Both bounds from the moments of r₁₂: masses 2 and 1 with the repulsion e^(−r/10)/(6r)

In the 3D continuum, two particles around a fixed centre have, in scaled units,
H = p₁²/4 + p₂²/2 − 1/r₁ − 1/r₂ + V, with V = e^(−r₁₂/10)/(6r₁₂).
Bound the lowest energy E.

Final and intermediate bounds are rounded outwards (lower ones down, upper ones up), with their terms rounded in the safe direction and Δ down. Gaps come from the printed bounds.

1. The bare state. Without V the ground state is φ = exp(−2r₁ − r₂), at −3/2, and the next level is 3/8 higher. That alone gives E ≥ −1.5. Convolving the two clouds gives u = r₁₂ the density −(128u/27 − 64u²/9)e^(−2u) + (128u/27 + 32u²/9)e^(−4u), so
⟨u⟩ = 185/108, ⟨u²⟩ = 15/4, ⟨u³⟩ = 1439/144, ⟨u⁴⟩ = 1005/32;
⟨ue^(u/10)⟩ ≈ 2.143679, ⟨u²e^(u/10)⟩ ≈ 4.927450, ⟨u³e^(u/10)⟩ ≈ 13.79064, ⟨u⁴e^(u/10)⟩ ≈ 45.53492, ⟨u⁵e^(u/10)⟩ ≈ 173.4252;
⟨e^(−u/10)/u⟩ ≈ 0.7227938, ⟨e^(−u/10)⟩ ≈ 0.8459102, ⟨ue^(−u/10)⟩ ≈ 1.383132, ⟨u²e^(−u/10)⟩ ≈ 2.890540, ⟨u³e^(−u/10)⟩ ≈ 7.351696.

2. Lower bounds. For any f(u), write ⟨f⟩φ as fφ plus a part orthogonal to φ. A state's overlap with the first is limited by its ⟨V⟩, and with the second by its excitation energy, through Cauchy–Schwarz. So E ≥ −3/2 + Δ whenever 0 < Δ < 3/8 and ⟨f⟩²/Δ ≥ ⟨f²/V⟩ + Var f/(3/8 − Δ).
f = 1 is Bazley's choice: ⟨1/V⟩ ≤ 12.863 allows Δ = 0.07774, so E ≥ −1.42226.
f = 1 − 0.21u: f² = 1 − 0.42u + 0.0441u², ⟨f⟩ ≥ 0.64027, ⟨f²/V⟩ ≤ 4.0940 and Var f ≤ 0.03598. As 0.64027²/0.09706 ≥ 4.0940 + 0.03598/(3/8 − 0.09706), E ≥ −1.40294.
f = 1 − 0.4u + 0.045u²: f² = 1 − 0.8u + 0.25u² − 0.036u³ + 0.002025u⁴, ⟨f⟩ ≥ 0.48356, ⟨f²/V⟩ ≤ 2.1679 and Var f ≤ 0.03715. As 0.48356²/0.10150 ≥ 2.1679 + 0.03715/(3/8 − 0.10150), E ≥ −1.3985.

3. Upper bounds. The trial state g(u)φ lies ⟨(3/4)g′² + Vg²⟩/⟨g²⟩ above −3/2.
g = 1: E ≤ −3/2 + 0.12047 = −1.37953.
g = 1 + 0.1u: g² = 1 + 0.2u + 0.01u² and g′² = 0.01, so E ≤ −3/2 + (0.0075 + 0.15097)/1.3800 = −8311/6000 ≤ −1.38516.
A quadratic term would gain less than 0.0002 (uncertified).

Result: −1.3985 ≤ E ≤ −1.38516. Relative to the trial energy's rise above step 1, 0.11484, the gaps are 32.3% (constant f), 15.5% (linear f) and 11.6% (quadratic f).

Second case. Two particles around a fixed centre have, in scaled units,
H = p₁²/4 + p₂²/2 − 1/r₁ − 1/r₂ + V, with V = e^(−r₁₂/10)/(10r₁₂).

1. The bare state. As in the last case.

2. Lower bounds. Now E ≥ −3/2 + Δ whenever 0 < Δ < 3/8 and ⟨f⟩²/Δ ≥ ⟨f²/V⟩ + Var f/(3/8 − Δ).
f = 1 is Bazley's choice: ⟨1/V⟩ ≤ 21.437 allows Δ = 0.04664, so E ≥ −1.45336.
f = 1 − 0.22u: f² = 1 − 0.44u + 0.0484u², ⟨f⟩ ≥ 0.62314, ⟨f²/V⟩ ≤ 6.4307 and Var f ≤ 0.03949. As 0.62314²/0.05923 ≥ 6.4307 + 0.03949/(3/8 − 0.05923), E ≥ −1.44077.
f = 1 − 0.42u + 0.048u²: f² = 1 − 0.84u + 0.2724u² − 0.04032u³ + 0.002304u⁴, ⟨f⟩ ≥ 0.46055, ⟨f²/V⟩ ≤ 3.2480 and Var f ≤ 0.03994. As 0.46055²/0.06282 ≥ 3.2480 + 0.03994/(3/8 − 0.06282), E ≥ −1.43718.

3. Upper bounds. The trial state g(u)φ lies ⟨(3/4)g′² + Vg²⟩/⟨g²⟩ above −3/2.
g = 1: E ≤ −3/2 + 0.072280 = −1.42772.
g = 1 + 0.06u: g² = 1 + 0.12u + 0.0036u² and g′² = 0.0036, so E ≤ −3/2 + (0.0027 + 0.082929)/1.2190 ≤ −1.42975.
A quadratic term would gain less than 0.0002 (uncertified).

Result: −1.43718 ≤ E ≤ −1.42975. Relative to the trial energy's rise above step 1, 0.07025, the gaps are 33.6% (constant f), 15.7% (linear f) and 10.6% (quadratic f).

Third case. Two particles around a fixed centre have, in scaled units,
H = p₁²/4 + p₂²/2 − 1/r₁ − 1/r₂ + V, with V = e^(−r₁₂/10)/(20r₁₂).

1. The bare state. As in the last case.

2. Lower bounds. Now E ≥ −3/2 + Δ whenever 0 < Δ < 3/8 and ⟨f⟩²/Δ ≥ ⟨f²/V⟩ + Var f/(3/8 − Δ).
f = 1 is Bazley's choice: ⟨1/V⟩ ≤ 42.874 allows Δ = 0.02332, so E ≥ −1.47668.
f = 1 − 0.23u: f² = 1 − 0.46u + 0.0529u², ⟨f⟩ ≥ 0.60601, ⟨f²/V⟩ ≤ 12.132 and Var f ≤ 0.04316. As 0.60601²/0.02996 ≥ 12.132 + 0.04316/(3/8 − 0.02996), E ≥ −1.47004.
f = 1 − 0.44u + 0.05u²: f² = 1 − 0.88u + 0.2936u² − 0.044u³ + 0.0025u⁴, ⟨f⟩ ≥ 0.43379, ⟨f²/V⟩ ≤ 5.7297 and Var f ≤ 0.04424. As 0.43379²/0.03211 ≥ 5.7297 + 0.04424/(3/8 − 0.03211), E ≥ −1.46789.

3. Upper bounds. The trial state g(u)φ lies ⟨(3/4)g′² + Vg²⟩/⟨g²⟩ above −3/2.
g = 1: E ≤ −3/2 + 0.036140 = −1.46386.
g = 1 + 0.03u: g² = 1 + 0.06u + 0.0009u² and g′² = 0.0009, so E ≤ −3/2 + (0.000675 + 0.038740)/1.1061 ≤ −1.46436.
A quadratic term would gain less than 0.00006 (uncertified).

Result: −1.46789 ≤ E ≤ −1.46436. Relative to the trial energy's rise above step 1, 0.03564, the gaps are 34.6% (constant f), 15.9% (linear f) and 9.9% (quadratic f).